11 repelling beads joined by 14 springs

Classical beads a to k move in three dimensions. Each of the springs ab, ad, bc, bd, cd, ce, cf, fg, gh, gj, gk, hi, hj, ij has the energy r²/2, and each of the 55 pairs of beads adds 1/r, r being their distance. Springs can cross. Enclose the lowest energy E₀.

Bounds are rounded outwards (lower ones down, upper ones up), the best c down, and energies in other dimensions up. Unless stated otherwise, gaps come from the printed bounds, and shares of the gap are rounded so that they add up.

For any w > 0, 1/r ≥ m(w) − wr²/2 with m = (3/2)w^(1/3), and equality at w = 1/r³. Giving each pair a weight w leaves Σ m(w) plus a quadratic form in the positions, with the matrix Ω = L − L(w), where L is the springs' graph Laplacian and L(w) that of the weights. So Ω ⪰ 0 proves E₀ ≥ Σ m(w).

Equal weights. The degrees are 2, 3, 4, 3, 1, 2, 4, 3, 2, 3, 1, and det(λ − L) = λ(λ − 4)²(λ⁴ − 9λ³ + 23λ² − 16λ + 2)(λ⁴ − 11λ³ + 39λ² − 52λ + 22). Its lowest nonzero root, 0.1592, must cover the eigenvalue 11w of L(w), so w = 0.01447 (rounded down) and E₀ ≥ 20.10.

Paths. There are 14, 13, 10, 11, 6, 1 pairs at graph distances D = 1, 2, 3, 4, 5, 6. Try w = c/D³. By Cauchy–Schwarz a pair's r² is at most D times the sum of r² along a shortest path, so it loads each spring there by c/D², shared equally among such paths. The loads, divided by c, are
cf fg: 1 + 4/4 + 7/9 + 11/16 + 6/25 + 1/36 = 3.7331
ce gk: 1 + 3/4 + 2/9 + 3/16 + 1/25 = 2.1997
bc cd gh gj: 1 + (5/2)/4 + 2/9 + (7/2)/16 + (5/2)/25 + (1/2)/36 = 2.1799
ab ad hi ij: 1 + (1/2)/4 + 1/9 + (1/2)/16 + (3/2)/25 + (1/2)/36 = 1.3413
bd hj: 1
Loads up to 1 keep Ω ⪰ 0, so c ≈ 0.2679. The unrounded c gives m ≈ 0.9669, 0.4835, 0.3223, 0.2417, 0.1934, 0.1612 and E₀ ≥ 27.02. Testing Ω directly allows c = 0.3543, for 29.66.

Free weights. E is convex in the Gram matrix of the beads, so its minimum in 10 dimensions is easy to find, and its unrounded distances give the best w, here rounded down.
pairs | D | r | w | m | r in 3D
ab ad hi ij | 1 | 1.099 | 0.753 | 1.3647 | 1.10
bc cd gh gj | 1 | 1.314 | 0.44 | 1.1409 | 1.31
bd hj | 1 | 0.913 | 1.31 | 1.6413 | 0.91
ce gk | 1 | 1.281 | 0.475 | 1.1704 | 1.28
cf fg | 1 | 1.731 | 0.192 | 0.8653 | 1.73
ac gi | 2 | 2.231 | 0.09 | 0.6722 | 2.23
be de hk jk | 2 | 2.122 | 0.104 | 0.7054 | 2.12
bf df fh fj | 2 | 2.878 | 0.0419 | 0.5210 | 2.88
cg | 2 | 3.461 | 0.0241 | 0.4333 | 3.46
ef fk | 2 | 2.364 | 0.0757 | 0.6345 | 2.36
ae ik | 3 | 2.926 | 0.0399 | 0.5126 | 2.93
af fi | 3 | 3.809 | 0.0181 | 0.3938 | 3.81
bg ch cj dg | 3 | 4.567 | 0.0104 | 0.3274 | 4.57
ck eg | 3 | 3.932 | 0.0164 | 0.3811 | 3.93
ag ci | 4 | 5.484 | 0.00606 | 0.2735 | 5.49
bh bj dh dj | 4 | 5.660 | 0.00551 | 0.2649 | 5.55–5.76
bk dk eh ej | 4 | 4.962 | 0.00818 | 0.3022 | 4.84–5.07
ek | 4 | 4.418 | 0.0115 | 0.3386 | 4.43
ah aj bi di | 5 | 6.569 | 0.00352 | 0.2282 | 6.49–6.65
ak ei | 5 | 5.839 | 0.00502 | 0.2568 | 5.83
ai | 6 | 7.474 | 0.00239 | 0.2006 | 7.48
Ω has the diagonal 0.325, 0.318, 2.296, 0.318, 0.152, 1.261, 2.296, 0.318, 0.325, 0.318, 0.152, and exact elimination finds only the positive pivots 0.325, 0.131, 0.419, 0.01, 0.004, 0.226, 0.261, 0.02, 0.009, 0.002. So E₀ ≥ 33.994. Weights of 14 digits (<0.01 s) give 34.01889, and with the best of 150 descents in 3D,
34.01889 ≤ E₀ ≤ 34.01987.

Relative to the upper bound, the gap is 41% with equal weights, 21% with paths, 13% with the best c and 0.0029% with free weights. The relaxed optimum spans 5 dimensions (numerically), with Σx² = 71.9, 3.42, 3.00, 0.417, 0.417 along its principal axes. The trial has Σx² = 71.9, 3.82, 3.41. Of the gap, from unrounded values, 0.1% is the quadratic form Ω, and the tangents lose 99.9%, led by the rows of bk (68.5%), bh (17.8%) and ah (13.2%). The best energies found in 1D (38.8136) and in 2D (34.0775) obey the same bound.